Sums of squares for a spin-½ chain with XIZ, ZIX and XXX terms

Each site n ∈ ℤ has a spin ½, with Pauli matrices Xₙ, Yₙ, Zₙ, and

H = Σₙ [XₙZₙ₊₂ + ZₙXₙ₊₂ + 0.75 XₙXₙ₊₁Xₙ₊₂].

Bound the ground-state energy per site, e, by writing H as a constant plus squares.

Bounds are rounded outwards (lower ones down, upper ones up), but values after ≈ are rounded to the nearest. Gaps come from the printed numbers, unless stated otherwise.

Term by term, e ≥ −2.75. Anticommuting terms do better, with a term shared among its translates where that helps: (0.5X₁Z₃ + 0.5X₃Z₅)² = 0.5 and (0.5Z₁X₃ + 0.75X₁X₂X₃ + 0.5Z₃X₅)² = 1.0625, so e ≥ −√0.5 − √1.0625 ≥ −1.738.

A square A†A has a nonnegative mean, and a Pauli string's lies in [−1, 1]. Write ≃ for equality once summed over translates.
A = 6 + 4X₁Z₃ + 4X₃Z₅ + 3X₃X₄X₅ has A†A = 77 + 48X₁Z₃ + 48X₃Z₅ + 36X₃X₄X₅ ≃ 77 + 96X₁Z₃ + 36X₁X₂X₃.
B = 6 + 4Z₁X₃ + 4Z₃X₅ + 3X₁X₂X₃ has B†B = 77 + 48Z₁X₃ + 48Z₃X₅ + 36X₁X₂X₃ ≃ 77 + 96Z₁X₃ + 36X₁X₂X₃.
The summand of H is then ≃ (1/96) A†A + (1/96) B†B − 77/48, so e ≥ −77/48 ≈ −1.6042.

Matrix-product states of bond dimension χ give e ≤ −1.264 (χ = 2), −1.457 (χ = 4) and −1.458 (χ = 8 to 32). From its unrounded means, the best has ⟨A†A⟩ = 7.0 and ⟨B†B⟩ = 7.0. With their weights these contribute 0.073 + 0.073 = 0.146, which up to rounding is its excess over −77/48. The best product state found has −1.356, which puts the correlation energy at about 0.102. Gaps to −1.458 below are fractions of that.

A semidefinite program finds the best squares built from all strings, of limited length, in a window of sites, with leftover terms of H bounded by their size:

most factors | most sites spanned | window | strings | e ≥ | gap | time
1 | 1 | 4 | 13 | −2.75 | 13× | 0.01 s
1 | 1 | 12 | 37 | −2.75 | 13× | 0.03 s
2 | 2 | 4 | 40 | −2.050 | 580% | 0.03 s
2 | 2 | 10 | 112 | −2.002 | 533% | 0.4 s
2 | 3 | 6 | 100 | −1.545 | 85% | 0.3 s
3 | 3 | 4 | 112 | −2.048 | 578% | 0.2 s
3 | 3 | 6 | 208 | −1.527 | 68% | 2 s
2 | 3 | 10 | 184 | −1.516 | 57% | 2 s

So −1.516 ≤ e ≤ −1.458. The lower bound comes from the row (2, 3, 10), by a separate certificate that is not printed. The row (2, 3, 6) falls from −1.545 to −1.629 when the squares may not use Xₙ anywhere, −1.602 without Zₙ, −1.583 without XₙXₙ₊₁, −1.566 without YₙXₙ₊₂, −1.566 without XₙYₙ₊₂, −1.560 without XₙXₙ₊₂ and −1.555 without Yₙ. Dropping YₙZₙ₊₂ alone widens its unrounded gap by under 2%. Other strings, which it uses no more than these, were not tested.

uncertified mean | best row's optimum | trial state
XₙZₙ₊₂ | −0.614 | −0.551
ZₙXₙ₊₂ | −0.614 | −0.551
XₙXₙ₊₁Xₙ₊₂ | −0.382 | −0.475